Two qubits with YY coupling, and two modes with transverse coupling

With Pauli matrices X, Y, Z and untruncated oscillators a and b, in units of a's quantum,
H = −0.5Y₁Y₂ + a†a + 2b†b + 0.6(X₁ + X₂)(a + a†) + (0.6X₁ + 0.3X₂)(b + b†).
Bound the ground energy E from below, by sums of squares and by constraints on the ground state's moments.

Bounds are rounded outwards (lower ones down, upper ones up). Gaps and percentages come from the printed numbers, unless stated otherwise.

H is real and commutes with X₁X₂ and Y₁Y₂(−1)^(a†a + b†b). A Ritz state with up to 16 quanta gives E ≤ −1.906875, which is S ≈ 1.41 below the uncoupled level at −0.500. Dropping the squares A†A with A = 0.6(X₁ + X₂) + a and 2A†A with A = 0.3X₁ + 0.15X₂ + b leaves −0.945 − 0.9X₁X₂ − 0.5Y₁Y₂, so E ≥ −2.3450, a gap of 0.31 S.

Any other squares A†A may be dropped too, if what remains acts on the qubits alone. Letting A combine a, a†, b, b† and qubit operators of the same symmetry gives −2.0369, closing 70% of that gap. Further terms in A, the best pair first, with the runners-up in brackets:
Z₁Z₂a and Z₁Z₂a†: −1.9570, 89% closed (in their place, the pair with Y₁Y₂a would reach about −1.9570 and that with Y₁Y₂b −2.0058).
Y₁Y₂b and Y₁Y₂b†: −1.9530, 89% closed (in their place, the pair with Z₁Z₂b would reach about −1.9530 and that with X₁X₂a −1.9570).

Pruned and rounded, such a certificate is H = R + Σ Qᵢⱼvᵢ†vⱼ, with Q positive semidefinite and given by its lower triangle:
v = (X₁, X₂, iY₁Z₂, iZ₁Y₂, a, a†, b, Z₁Z₂a, Z₁Z₂a†),
Q = [0.485; 0.162, 0.35; −0.042, −0.097, 0.306; −0.097, −0.042, 0.072, 0.305; 0.272, 0.272, −0.028, −0.028, 0.471; 0.028, 0.028, −0.028, −0.028, 0, 0.029; 0.6, 0.3, 0, 0, 0, 0, 2; −0.028, −0.028, 0.272, 0.272, 0.029, 0, 0, 0.471; −0.028, −0.028, 0.028, 0.028, 0, −0.029, 0, 0, 0.029].
Expanding reproduces H's terms with oscillators, here up to adjoints:
X₁a: 0.272 + 0.028 + 0.272 + 0.028 = 0.6
X₂a: 0.272 + 0.028 + 0.272 + 0.028 = 0.6
X₁b: 0.6
X₂b: 0.3
a†a: 0.471 + 0.029 + 0.471 + 0.029 = 1
b†b: 2
iY₁Z₂a: 0.028 − 0.028 + 0.028 − 0.028 = 0
iZ₁Y₂a: 0.028 − 0.028 + 0.028 − 0.028 = 0
Z₁Z₂a†a: 2·0.029 − 2·0.029 = 0
What remains is R = −1.504 − 0.468X₁X₂ − 0.112Y₁Y₂ − 0.11Z₁Z₂, whose lowest eigenvalue gives E ≥ −1.974. This short version closes 85% of the first gap.

Allowing every A that is linear in the oscillators is the same as minimizing ⟨H⟩ over moments of degree 2 with all ⟨A†A⟩ ≥ 0, and gives −1.9530. An eigenstate also has ⟨[H, O]⟩ = 0, which that optimum violates. Of the most violated cases, these four gain most, with shares from unrounded bounds:
[H, X₁a] = −0.6 − 0.6X₁X₂ − X₁a + iZ₁Y₂a has the mean 0.10. Imposed alone, it closes 23% of what is left.
[H, X₂a] = −0.6 − 0.6X₁X₂ − X₂a + iY₁Z₂a has the mean 0.10. Imposed alone, it closes 23% of what is left.
[H, X₂b] = −0.3 − 0.6X₁X₂ − 2X₂b + iY₁Z₂b has the mean 0.040. Imposed alone, it closes 1.5% of what is left.
[H, X₁b] = −0.6 − 0.3X₁X₂ − 2X₁b + iZ₁Y₂b has the mean 0.040. Imposed alone, it closes 1.5% of what is left.
A ground state has ⟨O†[H, O]⟩ ≥ 0 as well, since O cannot lower its energy. The cases that limit the fourth moments are
O = a²: ⟨1.2(X₁a†²a + X₂a†²a) + 2a†²a²⟩ ≤ 0.
O = ab: ⟨0.6(X₁a†b†a + X₁a†b†b + X₂a†b†b) + 0.3X₂a†b†a + 3a†b†ab⟩ ≤ 0.
O = b²: ⟨1.2X₁b†²b + 0.6X₂b†²b + 4b†²b²⟩ ≤ 0.

In the table O runs over the products whose commutator fits the degree, and ⟨Oᵢ†[H, Oⱼ]⟩ is a positive matrix.
constraints | moments | lower bound | gap/S | time
degree 2: squares | 35 | −1.9530 | 0.033 | 20 ms
and [H, O] | 35 | −1.9266 | 0.014 | 20 ms
and O†[H, O] | 35 | −1.9266 | 0.014 | 60 ms
degree 4: squares alone | 151 | −1.9530 | 0.033 | 0.2 s
and O†[H, O] for O = a², ab, b² | 151 | −1.9153 | 0.0060 | 0.1 s
and [H, O] | 151 | −1.9099 | 0.0021 | 0.1 s
and O†[H, O] | 151 | −1.906935* | 4.3e-5 | 0.5 s
*Proved, but the solver was too inaccurate to tell whether these constraints give more.
Squares of degree 4 alone gain nothing, as their quartic terms cannot cancel. The solver's residuals are bounded with the ground state's ‖aᵏψ‖ ≤ 1.2ᵏ and ‖bᵏψ‖ ≤ 0.45ᵏ, which follow from taking those powers for O. Maximizing ⟨H⟩ under the last row's constraints gives E ≤ −1.90590 with no trial state.

With ⟨H⟩ held below the Ritz bound, the sixth row encloses these moments of the equal mixture of ground states:
moment | first row's optimum (uncertified) | proved
⟨Y₁Y₂⟩ | 0.283 | [0.21, 0.23]
⟨X₁a⟩ | −1.127 | [−1.12, −1.10]
⟨X₂a⟩ | −1.127 | [−1.12, −1.10]
⟨X₁b⟩ | −0.433 | [−0.431, −0.426]
⟨X₂b⟩ | −0.433 | [−0.431, −0.425]
⟨a²⟩ | 1.352 | [1.32, 1.35]
⟨a†a⟩ | 1.293 | [1.24, 1.29]
⟨b†b⟩ | 0.190 | [0.185, 0.189]